An electron around a charged core in a ring with a magnetic field and a Robin wall: local-energy bounds

In effective atomic units, H = ½(−i∇ + A)² − 1/r acts in the 2D continuum region 1 < r < 3, with ∂ψ/∂r = ψ at r = 1 and ψ = 0 at r = 3. The vector potential A_φ = ½r describes a uniform field B = 1. States go as e^(imφ). Bound E, the lowest level with m = −1, from both sides. Levels are counted within that sector.

Bounds, including intermediate ones, are rounded outwards (lower ones down, upper ones up). Gaps and shortfalls come from the printed numbers.

Here ½(m/r + A_φ)² = 0.5/r² − 0.5 + 0.125r². Since −1/r − 0.5 + 0.125r² ≥ −1.375, and the lowest level without it is at least 0.8934, E ≥ −0.4816.

Put r = 1 + 2x and write the radial function as f(x). On 0 < x < 1,
  Hf = [−(1 + 4x + 4x²)f″ − (2 + 4x)f′ − (7 + 24x − 8x² − 32x³ − 16x⁴)f]/(8 + 32x + 32x²).
The boundary conditions are f′(0) = 2f(0) and f(1) = 0. If f > 0 inside, E lies between the extremes of the local energy e = Hf/f (Barta). For e to stay finite, f needs f″(1) = −(2/3)f′(1).

For f = a₀ + a₁x + a₂x² + a₃x³ that means 2a₀ − a₁ = 0, a₀ + a₁ + a₂ + a₃ = 0 and a₁ + 5a₂ + 12a₃ = 0, so f = 7 + 14x − 34x² + 13x³ = (1 − x)(7 + 21x − 13x²). Then e = (−9 − x + 111x² + 704x³ + 680x⁴ − 80x⁵ − 208x⁶)/(56 + 392x + 792x² + 256x³ − 416x⁴), which is least at x = 0 and greatest at x = 1, so −9/56 ≤ E ≤ 133/120.

Degree 4 allows:
  f = (1 − x)(2 + 6x − 8x² + 3x³) = 2 + 4x − 14x² + 11x³ − 3x⁴,
  f′ = 4 − 28x + 33x² − 12x³,
  f″ = −28 + 66x − 36x²,
  (8 + 32x + 32x²)·Hf = 6 + 10x − 52x² + 127x³ − 3x⁴ − 224x⁵ + 104x⁶ + 80x⁷ − 48x⁸,
  e = (6 + 16x − 36x² + 91x³ + 88x⁴ − 136x⁵ − 32x⁶ + 48x⁷)/(16 + 112x + 192x² − 40x³ − 160x⁴ + 96x⁵).
Expand both polynomials in x^j(1 − x)^(7 − j):
j | numerator | denominator | ratio
0 | 6 | 16 | 0.375
1 | 58 | 224 | 0.259
2 | 186 | 1200 | 0.155
3 | 361 | 3160 | 0.114
4 | 622 | 4400 | 0.141
5 | 680 | 3312 | 0.205
6 | 282 | 1296 | 0.218
7 | 45 | 216 | 0.208
The denominators are positive, so f has no other zero and e is a weighted mean of the ratios. Rows 3 and 0 prove 0.114 ≤ E ≤ 0.375.

Degree 9 does better:
  f = (1 − x)(78 + 234x − 254x² − 2x³ + 25x⁴ + 145x⁵ − 170x⁶ + 77x⁷ − 13x⁸) = 78 + 156x − 488x² + 252x³ + 27x⁴ + 120x⁵ − 315x⁶ + 247x⁷ − 90x⁸ + 13x⁹,
  f′ = 156 − 976x + 756x² + 108x³ + 600x⁴ − 1890x⁵ + 1729x⁶ − 720x⁷ + 117x⁸,
  f″ = −976 + 1512x + 324x² + 2400x³ − 9450x⁴ + 10374x⁵ − 5040x⁶ + 936x⁷,
  (8 + 32x + 32x²)·Hf = 118 + 756x + 220x² + 708x³ − 6979x⁴ + 6614x⁵ + 5243x⁶ − 16061x⁷ + 15516x⁸ − 8327x⁹ + 1832x¹⁰ + 1176x¹¹ − 1024x¹² + 208x¹³,
  e = (118 + 874x + 1094x² + 1802x³ − 5177x⁴ + 1437x⁵ + 6680x⁶ − 9381x⁷ + 6135x⁸ − 2192x⁹ − 360x¹⁰ + 816x¹¹ − 208x¹²)/(624 + 4368x + 7952x² − 656x³ − 7992x⁴ + 1896x⁵ + 4080x⁶ − 184x⁷ − 3080x⁸ + 2048x⁹ − 416x¹⁰).
Expand both polynomials in x^j(1 − x)^(12 − j):
j | numerator | denominator | ratio
0 | 118 | 624 | 0.18910
1 | 2290 | 11856 | 0.19315
2 | 18496 | 97184 | 0.19032
3 | 86772 | 456384 | 0.19013
4 | 262891 | 1373544 | 0.19140
5 | 538049 | 2804232 | 0.19187
6 | 765711 | 4002984 | 0.19129
7 | 770948 | 4050032 | 0.19036
8 | 550957 | 2901704 | 0.18987
9 | 275339 | 1445432 | 0.19049
10 | 91445 | 478296 | 0.19119
11 | 18066 | 95040 | 0.19009
12 | 1638 | 8640 | 0.18958
Rows 0 and 1, rounded outwards, prove 0.18910 ≤ E ≤ 0.19316. Subdivision sharpens that to 0.18910 ≤ E ≤ 0.19112, with e least at x = 0.

The next level in the sector is Δ ≈ 2.79 higher. Polynomials fitted to flatten e about a numerical solution's energy, checked exactly, give:
degree | lower | upper | gap/Δ | seconds
5 | 0.157 | 0.233 | 0.027 | 0.009
7 | 0.1871 | 0.1946 | 0.0027 | 0.01
9 | 0.19064 | 0.19113 | 1.8e-4 | 0.01
11 | 0.190863 | 0.190921 | 2.1e-5 | 0.02
14 | 0.1908919 | 0.1908938 | 6.8e-7 | 0.02

At E ≈ 0.19089 the eigenfunction's series begins 1 + 2x − 6.26x² + 3.33x³ − 0.392x⁴ + 4.89x⁵, and f/78 begins 1 + 2x − 6.26x² + 3.23x³ + 0.346x⁴ + 1.54x⁵. The printed f of degree 9 has ⟨r⟩ ≈ 1.700, against 1.700 for the eigenfunction (both uncertified). Its bounds are 7.2e-4 Δ apart, while its mean energy is only 3.3e-9 Δ above E (from unrounded values). The comparison bound falls short of the best upper bound by 0.24 Δ (potential's minimum).

The sector's lowest level of H + g/r is concave in g, with slope ⟨1/r⟩. Local-energy bounds put it above 0.25308 at g = 0.1, above 0.12855 at g = −0.1 and below 0.19090 at g = 0. The two chords give 0.6218 ≤ ⟨1/r⟩ ≤ 0.6235.